The mixture A₂B₂ in a three-dimensional trap, with Gaussian forces

Two bosons A of mass 1 and two bosons B of mass 6 move in ℝ³, each with p²/2m + ½mx² (ħ = ω = 1). A pair at distance r has V = 0 for AA, V = 4 exp(−r²) for AB and V = −2 exp(−r²) for BB. E is the ground-state energy.

Bounds, including those on the pairs' levels, are rounded outwards (lower ones down, upper ones up). The gap and percentages come from the printed numbers.

The total mass is 2 + 12 = 14. Post's identity makes H − 3/2 a sum of pair terms ½wp² + ½kr² + V, with k = mm′/14 and w = (m + m′)²/(14mm′). Bazley's projection certifies their levels.
pair | number | k | w | √(wk) | first order | level ≥
AA | 1 | 1/14 | 2/7 | 0.14286 | 0.2143 + 0 | 0.2142
AB | 4 | 3/7 | 7/12 | 0.5000 | 0.7500 + 1.2542 | 1.4079
BB | 1 | 18/7 | 2/7 | 0.8571 | 1.2857 − 1.2990 | −0.0941
So E ≥ 1.5 + 0.2142 + 4 × 1.4079 − 0.0941 = 7.2517.

The internal kinetic energy of A₂ and B₂ can be reshared, since any normalized mix of pᵢ − P/N, pⱼ − P′/N′ and two species' relative momentum is conjugate to r, with P and P′ their total momenta. A share s from N bosons of total mass M gives like pairs w = 4s/M, and n unlike pairs √w = Σ√(s(N − 1)²/Mn) + √((M + M′)²/14MM′n). A gives 0.242 (was 1/7) to AA and 0.758 (was 6/7) to AB; B gives 0.044 (was 1/7) to AB and 0.956 (was 6/7) to BB (0.23 s to optimize).
pair | w, rounded down | √(wk) | first order | level ≥
AA | 0.242 × 2 ≥ 0.48400 | 0.185934 | 0.2789 + 0 | 0.2789
AB | [√(0.758 × 1/8) + √(0.044 × 1/48) + √(7/48)]² ≥ 0.51836 | 0.4713 | 0.7070 + 1.3146 | 1.3768
BB | 0.956 × 1/3 ≥ 0.31866 | 0.9052 | 1.3578 − 1.2722 | 0.0049
Now E ≥ 1.5 + 0.2789 + 4 × 1.3768 + 0.0049 = 7.2910.

From above take exp(−½Σar²), with a = 0.093 for AA, 0.17 for AB and 3.7 for BB. A pair has ⟨r²⟩ = (3/2)R and ⟨exp(−r²)⟩ = (1 + R)^(−3/2), where R is its resistance in a network of conductances a. Modes within A have stiffness 2 × 0.093 + 2 × 0.17 = 0.526 and within B have stiffness 2 × 0.17 + 2 × 3.7 = 7.74. Energies are rounded up.
pair | R | (3/4)a(1/m + 1/m′) | (3/4)kR | ⟨V⟩ | all such pairs
AA | 2/0.526 ≈ 3.802 | 0.1395 | 0.2037 | 0 | 0.3432
AB | (1/2)/0.526 + (1/2)/7.74 + 1/0.6800 ≈ 2.48576 | 0.1488 | 0.7990 | 0.6147 | 6.2500
BB | 2/7.74 ≈ 0.2584 | 0.9250 | 0.4984 | −1.4167 | 0.0067
With the centre of mass, E ≤ 8.0999.

So 7.2910 ≤ E ≤ 8.0999. The gap 0.8089 is 21% of the trial state's Σ|⟨V⟩| = 3.88, and resharing closed 5% of Post's. Gaussians of the unrounded widths overshoot the reshared levels by totals of 0.0203 for AA, 0.7732 for AB and 0.0017 for BB, leaving 0.0137 for the trial state's extra kinetic energy and rounding. Repulsion wins, as E is above the free 6.

Changing only AB gives:
V for AB | A's share to AB | Post | reshared | upper
−4 exp(−r²) | 0.98 | −3.217 | −2.957 | −2.881
2 exp(−r²) | 0.737 | 6.389 | 6.435 | 6.674
8 exp(−r²) | 0.797 | 8.118 | 8.145 | 10.160